Gap of an XYZ ferromagnet at its factorizing field on the triangular lattice

Spins ½ sit on the triangular lattice (each site has 6 neighbours). H sums a term h over the bonds: P + 3Q, where P projects on 3|↑↑⟩ − 5|↓↓⟩ and Q on the singlet. Bound the least nonzero level Δ in the limit of large tori.

All bounds are rounded outwards (lower ones down, upper ones up). The percentage width comes from the printed bounds.

In Pauli matrices, h = 1 − (33/34)XX′ − (9/17)YY′ − (1/2)ZZ′ − (2/17)(Z + Z′). The two uniform products of |↑⟩ ± (√15/5)|↓⟩ have zero energy, and overlap by 1/4 per site.

Upper bounds. Call one ground state's spin 0 and the orthogonal spin 1. Then h gives 01 the energy 33/17 and 11 the energy 2/17, with amplitude −18/17 for 01 ↔ 10 and −√15/17 for 01 ↔ 11. Waves of a few flips become orthogonal to both ground states on large tori. One flip spread evenly over all sites costs 6 × 15/17 = 90/17. The normalized uniform waves of one flip and two on bonds have the matrix [[90/17,−6√5/17], [−6√5/17,260/17]], whose lowest level gives Δ ≤ 5.24. Bloch waves of all configurations within 1, 2 moves of one flip (4, 21 per cell, 0.04 s) give 5.24, 5.22, and 99.0% of the best one's weight is on single flips. Allowing up to 5 moves gains nothing in the first 3 digits.

Lower bounds come from H² ≥ γH. In H², products of disjoint bonds are ≥ 0, and adjacent ones obey {h,h′} ≥ −c(h + h′), with c set by the worse parity sector of three spins:
on ↓↑↑, ↑↓↑, ↑↑↓, ↓↓↓: h + h′ = [[60,−51,0,−15], [−51,102,−51,0], [0,−51,60,−15], [−15,0,−15,50]]/34, {h,h′} = [[459,−1530,1413,−570], [−1530,2601,−1530,765], [1413,−1530,459,−570], [−570,765,−570,625]]/578, c = 159/170
Also h ≤ h² ≤ 3h. So each bond is left with γ = 1 − 10 × 159/170 ≈ −8.4, which proves nothing.

Knabe's argument squares the star of bonds at each site, which counts each adjacent pair once and each h² twice. The star of 6 has gap ≥ 1.244. Then each bond is left with γ = 1.244 + 1.244 − 3 ≈ −0.51, which proves nothing.
The triangles of bonds have gap 26/17. Square each instead, correct the count of h², and pay c for the adjacent pairs left over. Then each bond is left with γ = 2 × 26/17 − 3 − 6 × 159/170 ≈ −5.6, which proves nothing.

A semidefinite program instead splits H² − γH, sharing out its nearby products and each P and Q among clusters so that every cluster's operator is ≥ 0:
clusters added | shapes so far | unknown weights | Δ ≥ | seconds
three connected sites | 3 | 6 | 0.570 | 0.03
a site with its neighbours and all their mutual bonds | 4 | 19 | 4.92 | 0.2
all connected sets of 4 | 11 | 71 | 4.92 | 0.3
all connected sets of 5 | 33 | 377 | 5.07 | 1
Without the products of disjoint bonds, the last row would give 2.43.

So 5.07 ≤ Δ ≤ 5.22, a width of 2.9% of the upper bound.